The spectral gap from a supersymmetric partner

(a) On the line let W = (1/4)x|x| + x and H₋ = −d²/dx² + W² − W′. Bound the gap Δ above its ground state.
(b) As in (a), with W = (1/4)x|x| + 2x.

Bounds are rounded outwards (lower ones down, upper ones up). Percentages come from the rounded numbers as printed.

(a) With Q = d/dx + W, H₋ = Q†Q annihilates the normalizable exp(−∫W). QQ† has the same spectrum without that zero, so Δ is the lowest level of H = QQ† = −d²/dx² + V, with V = W² + W′. V and its ground state are even, so only x > 0 is written. For x > 0, V = x⁴/16 + x³/2 + x² + x/2 + 1.

As H = H₋ + 2W′ and
  2W′ − 2 = x ≥ 0
the Bakry–Émery bound is Δ ≥ 2.

For real w(x), integrating ‖ψ′ + wψ‖² by parts gives H = A†A + U, with A = d/dx + w and U = V + w′ − w² (w(0) = 0 leaves no boundary term). As A†A ≥ 0, Δ ≥ inf U, and a number lies under U if the difference can be written with no negative term.

With w = ax, U = x⁴/16 + x³/2 + (1 − a²)x² + x/2 + a + 1, and inf U is largest near a = 1.43. For w = 143x/100,
  w′ = 143/100 and w² = 20449x²/10000
  U = x⁴/16 + x³/2 − 10449x²/10000 + x/2 + 243/100
  U − 97/40 = x(x − 9/10)²(x/16 + 49/80) + 279x²/40000 + 31x/8000 + 1/200 ≥ 0
so Δ ≥ 97/40 = 2.425.

No orthogonality is needed for an upper bound on the partner. The state ψ = e^(−a²x²/2) has ⟨xⁿ⁺²⟩/⟨xⁿ⟩ = (n + 1)/(2a²) and ⟨x⟩ = 1/(√π·a), and kinetic energy a²/2. So ⟨H⟩ = a²/2 + 3/(64a⁴) + 1/(2√π·a³) + 1/(2a²) + 1/(2√π·a) + 1, which has a minimum near a = 1.21, and a = 6/5 gives Δ ≤ 18/25 + 625/27648 + 125/(432√π) + 25/72 + 5/(12√π) + 1 < 2.4882.

So 2.4250 ≤ Δ ≤ 2.4882, a gap of 2.5% of Δ itself. Numerically (uncertified) Δ ≈ 2.48721. On the same scale the lower bounds 2.0000 and 2.4250 miss it by 20% and 2.5%, and the upper by 0.040%.

(b) For x > 0, V = x⁴/16 + x³ + 4x² + x/2 + 2.

As H = H₋ + 2W′ and
  2W′ − 4 = x ≥ 0
the Bakry–Émery bound is Δ ≥ 4.

With w = ax, U = x⁴/16 + x³ + (4 − a²)x² + x/2 + a + 2, and inf U is largest near a = 2.33. For w = 233x/100,
  w′ = 233/100 and w² = 54289x²/10000
  U = x⁴/16 + x³ − 14289x²/10000 + x/2 + 433/100
  U − 433/100 = x⁴/16 + x³ − 14289x²/10000 + x/2 = x(x − 7/10)²(x/16 + 77/80) + (1/8)x(x − 9/20)² + 19x²/40000 + 49x/16000 ≥ 0
so Δ ≥ 433/100 = 4.33.

The state ψ = e^(−a²x²/2) has ⟨xⁿ⁺²⟩/⟨xⁿ⟩ = (n + 1)/(2a²) and ⟨x⟩ = 1/(√π·a), and kinetic energy a²/2. So ⟨H⟩ = a²/2 + 3/(64a⁴) + 1/(√π·a³) + 2/a² + 1/(2√π·a) + 2, which has a minimum near a = 1.54, and a = 25/16 gives Δ ≤ 625/512 + 3072/390625 + 4096/(15625√π) + 512/625 + 8/(25√π) + 2 < 4.3763.

So 4.3300 ≤ Δ ≤ 4.3763, a gap of 1.1% of Δ itself. Numerically (uncertified) Δ ≈ 4.37484. On the same scale the lower bounds 4.0000 and 4.3300 miss it by 8.6% and 1.0%, and the upper by 0.033%.